NH₂⁸⁺ as a scalene triangle: a two-sided bound from Temple's inequality, with the next level bounded by Sturmians

An electron moves around these fixed nuclei, with positions (x, y, z) in bohr:
  1: charge 7 at (−0.001, 0, 0)
  2: charge 1 at (0.114, 0.08, 0)
  3: charge 1 at (0.148, −0.104, 0)
E is the ground-state energy. In atomic units, without the constant repulsion between the nuclei, H = −∇²/2 + V, where V is the sum over the nuclei of −(charge)/(distance from the nucleus). Write Δ for ∇².
A variational calculation with many Gaussians gives E ≈ −34.690 (computed). It guides the search, but the proof does not rely on it. The task is to bound E from both sides, without a basis set. Proved bounds are rounded outwards at each step, and the window comes from the printed bounds.

Let E₁ be the next level among states that are even in z, as the lowest one is. On these states (H − E)(H − E₁) ≥ 0, as no level lies between. For a trial state with mean ⟨H⟩ < E₁ and variance σ² = ⟨H²⟩ − ⟨H⟩², that gives
  ⟨H⟩ − σ²/(E₁ − ⟨H⟩) ≤ E ≤ ⟨H⟩ (Temple's inequality).
E₁ may be replaced by a proved lower bound that is still above ⟨H⟩, but not by a variational estimate, which is too high. So first bound E₁ from below.

Let T = (k² − ∇²)/2. By the Birman–Schwinger principle, H has as many levels below −k²/2 as −kT⁻¹V has eigenvalues above k. For one nucleus of charge Z, that operator's eigenvalues are Z/n, and its eigenfunctions are the Sturmians of shell n, which are hydrogen-like orbitals that all have the exponent k. Keep the shells n ≤ N on each nucleus, and raise its other eigenvalues to Z/(N + 1). In the inner product ⟨f|T|g⟩, that gives
  −kT⁻¹V ≤ C + F,
where the number C is the sum of Z/(N + 1) over the nuclei, and F is the sum of Z(1/n − 1/(N + 1)) times the projection on each shell that is kept. F has finite rank, so its eigenvalues are those of a small matrix of the Sturmians' overlaps. These are polynomials times exponentials, such as (1 + kR) exp(−kR) for two 1s Sturmians a distance R apart. If C plus F's second largest eigenvalue on these states is at most k, then E₁ ≥ −k²/2. Each step tries one more shell on each group of nuclei, up to N = 3, and keeps the best if it gains enough. Here are the smallest such k, rounded up, as shells are added, where N is listed for the groups of nuclei {1}, {2} and {3}:
  N | size of the matrix | C | k | F's two largest eigenvalues | −k²/2, rounded down
  1, 1, 1 | 3 | 4.500 | 4.69 | 4.216, 0.185 | −11.00
One more step, not shown, raises the bound by less than 5% of its distance from the computed E, so it is not kept. At k = 4.69, the condition was verified in interval arithmetic, which proves E₁ ≥ −11.

Terms that are alike share a coefficient, and are written as sums:
  Σ is over all the nuclei
  Σ_A is over nucleus 1
  Σ_B is over nucleus 2
  Σ_K is over the pair (1, 2), 0.14 apart
  Σ_L is over the pair (1, 3), 0.18 apart
  Σ_M is over the pair (2, 3), 0.19 apart
  Σ_T is over the triple (1, 2, 3)
Inside a sum, a, b and d are the electron's distances from the first, second and third nucleus. So |∇a| = 1 and Δa = 2/a, and c = ∇a·∇b is the cosine of the angle between the directions to the two nuclei. Also r² = x² + y² + z².

Now take ψ = P, with P a combination of Slater-like functions, so that Hψ = VP − ΔP/2. The variance is the mean square of Hψ/ψ − ⟨H⟩, the deviation of the local energy. The tables of regions show where that is large, but do not steer the search. Each round scans a fixed list of functions, with exponents and constants sized from the variational calculation, skipping any that are nearly combinations of those in use. Of the candidates that do not raise ⟨H⟩ too far, it keeps the one that gives the least σ². The others shown are sampled afterwards, favouring a low σ² or ⟨H⟩ but leaving out near-ties with the one kept. These rounds are only computed, and the last state is then treated rigorously.

Using the computed E, draw an exponent at random near 0.9√(−2E), and round it. Start with equal orbitals on all the nuclei, P = Σ(exp(−7.2a)).
Then ⟨H⟩ ≈ −30.6 and σ² ≈ 570. Temple's correction is about 570/20 ≈ 29.

Round 1. The variance comes from these regions:
  region | probability | share of σ² | mean deviation there
  within 0.05 of nucleus 1 | 2% | 25% | −80
  within 0.05 of nucleus 2 | 2% | 23% | 60
  within 0.05 of nucleus 3 | 1% | 27% | 80
  in between | 81% | 25% | −1
  over 0.3 from every nucleus | 14% | under 0.5% | 1.3
Some of the candidates have these Laplacians:
  f = Σ_K(exp(−7.2a)/(0.5 + b)), Δf = Σ_K((−14.4/(a(0.5 + b)) + 51.84/(0.5 + b) − 2/(b(0.5 + b)²) + 14.4c/(0.5 + b)² + 2/(0.5 + b)³) exp(−7.2a)).
  f = Σ_B(a exp(−10a)), Δf = Σ_B((2/a − 40 + 100a) exp(−10a)).
  f = Σ_L(exp(−1.44a − 5.76b)), Δf = Σ_L((−2.88/a − 11.52/b + 2.0736(17 + 8c)) exp(−1.44a − 5.76b)).
  f = Σ_A(exp(−10a)), Δf = Σ_A((100 − 20/a) exp(−10a)).
  f = Σ_A(exp(−7.2a)), Δf = Σ_A((51.84 − 14.4/a) exp(−7.2a)).
With the coefficients that minimize σ² for each of the 90 candidates, the results include:
  function | its coefficient | ⟨H⟩ | σ²
  Σ_K(exp(−7.2a)/(0.5 + b)) | 14 | −34.44 | 47.1
  Σ_B(a exp(−10a)) | 7.4 | −30.34 | 397
  Σ_L(exp(−1.44a − 5.76b)) | −0.54 | −31.12 | 544
  Σ_A(exp(−10a)) | 3.5 | −34.20 | 132
  Σ_A(exp(−7.2a)) | 18 | −34.39 | 13.8
Keep Σ_A(exp(−7.2a)). Rounded, P = Σ(exp(−7.2a)) + 20 Σ_A(exp(−7.2a)).
Then ⟨H⟩ ≈ −34.38 and σ² ≈ 14. Temple's correction is about 14/23 ≈ 0.61.

Round 2. The variance comes from these regions:
  region | probability | share of σ² | mean deviation there
  within 0.05 of nucleus 1 | 3% | 6% | −4.4
  within 0.05 of nucleus 2 | 1% | 9% | −11
  within 0.05 of nucleus 3 | 1% | 1% | −5
  in between | 81% | 63% | −0.4
  over 0.3 from every nucleus | 14% | 21% | 4.5
Some of the candidates have these Laplacians:
  f = Σ_K(ab exp(−5a − 5b)), Δf = Σ_K((2a/b + 2b/a − 10a(2 + c) − 10b(2 + c) + 2c + 50ab(1 + c)) exp(−5a − 5b)).
  f = Σ_K((a + b) exp(−3.6a − 3.6b)), Δf = Σ_K((2/a − 7.2(a + b)/a + 2/b − 7.2(a + b)/b − 14.4(1 + c) + 25.92(1 + c)(a + b)) exp(−3.6a − 3.6b)).
  f = Σ_L((a + b) exp(−3.6a − 3.6b)), Δf = Σ_L((2/a − 7.2(a + b)/a + 2/b − 7.2(a + b)/b − 14.4(1 + c) + 25.92(1 + c)(a + b)) exp(−3.6a − 3.6b)).
  f = Σ_L(ab exp(−10a − 10b)), Δf = Σ_L((2a/b + 2b/a − 20a(2 + c) − 20b(2 + c) + 2c + 200ab(1 + c)) exp(−10a − 10b)).
  f = Σ_K((a + b)² exp(−3.6a − 3.6b)), Δf = Σ_K((4(a + b)/a − 7.2(a + b)²/a + 4(a + b)/b − 7.2(a + b)²/b + 4(1 + c) − 28.8(1 + c)(a + b) + 25.92(1 + c)(a + b)²) exp(−3.6a − 3.6b)).
With the coefficients that minimize σ² for each of the 89 candidates, the results include:
  function | its coefficient | ⟨H⟩ | σ²
  Σ_K(ab exp(−5a − 5b)) | −56 | −34.57 | 7.44
  Σ_K((a + b) exp(−3.6a − 3.6b)) | −4.5 | −34.61 | 5.73
  Σ_L((a + b) exp(−3.6a − 3.6b)) | −4.6 | −34.60 | 6.37
  Σ_L(ab exp(−10a − 10b)) | no gain (meaning under about 1%)
  Σ_K((a + b)² exp(−3.6a − 3.6b)) | −6.5 | −34.60 | 6.31
Keep Σ_K((a + b) exp(−3.6a − 3.6b)). Rounded, P = Σ(exp(−7.2a)) + 15 Σ_A(exp(−7.2a)) − 4 Σ_K((a + b) exp(−3.6a − 3.6b)).
Then ⟨H⟩ ≈ −34.59 and σ² ≈ 5.9. Temple's correction is about 5.9/24 ≈ 0.25.

Round 3. The variance comes from these regions:
  region | probability | share of σ² | mean deviation there
  within 0.05 of nucleus 1 | 4% | 7% | 0.9
  within 0.05 of nucleus 2 | 1% | 4% | −1.4
  within 0.05 of nucleus 3 | 1% | 6% | 2
  in between | 83% | 70% | −0.4
  over 0.3 from every nucleus | 11% | 13% | 2.4
Some of the candidates have these Laplacians:
  f = Σ_M(exp(−7.2b)/(0.5 + a)), Δf = Σ_M((−14.4/(b(0.5 + a)) + 51.84/(0.5 + a) − 2/(a(0.5 + a)²) + 14.4c/(0.5 + a)² + 2/(0.5 + a)³) exp(−7.2b)).
  f = x exp(−10√(0.03 + r²)), Δf = (100r²x/(0.03 + r²) + 10r²x/((0.03 + r²)√(0.03 + r²)) − 50x/√(0.03 + r²)) exp(−10√(0.03 + r²)).
  f = Σ_M((a − b)² exp(−3.6a − 3.6b)), Δf = Σ_M((4(a − b)/a − 7.2(a − b)²/a − 4(a − b)/b − 7.2(a − b)²/b + 4(1 − c) + 25.92(1 + c)(a − b)²) exp(−3.6a − 3.6b)).
  f = Σ_M(exp(−7.2a)/(0.5 + b)), Δf = Σ_M((−14.4/(a(0.5 + b)) + 51.84/(0.5 + b) − 2/(b(0.5 + b)²) + 14.4c/(0.5 + b)² + 2/(0.5 + b)³) exp(−7.2a)).
With the coefficients that minimize σ² for each of the 88 candidates, the results include:
  function | its coefficient | ⟨H⟩ | σ²
  Σ_M(exp(−7.2b)/(0.5 + a)) | no gain
  x exp(−10√(0.03 + r²)) | 23 | −34.659 | 3.23
  Σ_M((a − b)² exp(−3.6a − 3.6b)) | −14 | −34.649 | 2.78
  Σ_M(exp(−7.2a)/(0.5 + b)) | 0.23 | −34.611 | 5.44
  Σ_T(exp(−2.4a − 2.4b − 2.4d)) | 22 | −34.655 | 1.40
Keep Σ_T(exp(−2.4a − 2.4b − 2.4d)). Rounded, P = Σ(exp(−7.2a)) + 84 Σ_A(exp(−7.2a)) − 37 Σ_K((a + b) exp(−3.6a − 3.6b)) + 22 Σ_T(exp(−2.4a − 2.4b − 2.4d)).
Then ⟨H⟩ ≈ −34.655 and σ² ≈ 1.4. Temple's correction is about 1.4/24 ≈ 0.058.

Round 4. The variance comes from these regions:
  region | probability | share of σ² | mean deviation there
  within 0.05 of nucleus 1 | 4% | 3% | −0.8
  within 0.05 of nucleus 2 | 1% | 4% | 0.9
  within 0.05 of nucleus 3 | 1% | 1% | −1.1
  in between | 84% | 67% | −0.1
  over 0.3 from every nucleus | 10% | 25% | 0.8
Some of the candidates have these Laplacians:
  f = Σ_A(a exp(−7.2a)), Δf = Σ_A((2/a − 28.8 + 51.84a) exp(−7.2a)).
  f = Σ_M(exp(−7.2b)/(0.2 + a)), Δf = Σ_M((−14.4/(b(0.2 + a)) + 51.84/(0.2 + a) − 2/(a(0.2 + a)²) + 14.4c/(0.2 + a)² + 2/(0.2 + a)³) exp(−7.2b)).
  f = Σ_L(exp(−3.6a − 3.6b)/(a + b)), Δf = Σ_L((−7.2/(a(a + b)) − 7.2/(b(a + b)) + 25.92(1 + c)/(a + b) − 2/(a(a + b)²) − 2/(b(a + b)²) + 14.4(1 + c)/(a + b)² + 4(1 + c)/(a + b)³) exp(−3.6a − 3.6b)).
  f = Σ_L(a exp(−7.2b)), Δf = Σ_L((2/a − 14.4a/b + 51.84a − 14.4c) exp(−7.2b)).
With the coefficients that minimize σ² for each of the 87 candidates, the results include:
  function | its coefficient | ⟨H⟩ | σ²
  Σ_A(a exp(−7.2a)) | −120 | −34.677 | 0.812
  Σ_M(exp(−7.2b)/(0.2 + a)) | no gain
  Σ_L(exp(−3.6a − 3.6b)/(a + b)) | 0.21 | −34.655 | 1.31
  Σ_L(a exp(−7.2b)) | −1.6 | −34.656 | 1.37
  x exp(−10√(0.03 + r²)) | 47 | −34.675 | 0.703
  Σ_L((a + b) exp(−3.6a − 3.6b)) | −12 | −34.663 | 1.04
Keep x exp(−10√(0.03 + r²)). Rounded, P = Σ(exp(−7.2a)) + 57 Σ_A(exp(−7.2a)) − 24 Σ_K((a + b) exp(−3.6a − 3.6b)) + 12.4 Σ_T(exp(−2.4a − 2.4b − 2.4d)) + 50x exp(−10√(0.03 + r²)).
Then ⟨H⟩ ≈ −34.675 and σ² ≈ 0.72. Temple's correction is about 0.72/24 ≈ 0.030.
One more round finds a smaller σ², but it is below the search's preset floor on σ², so that state is not kept, and the search stops.

For the last state kept, integration with interval arithmetic on boxes, with separate bounds at the nuclei and far away, gives −34.6775 ≤ ⟨H⟩ ≤ −34.6724 and σ² ≤ 0.722. Temple's correction is at most 0.722/23.6 ≤ 0.0306, which proves −34.7081 ≤ E ≤ −34.6724, a window of 0.036.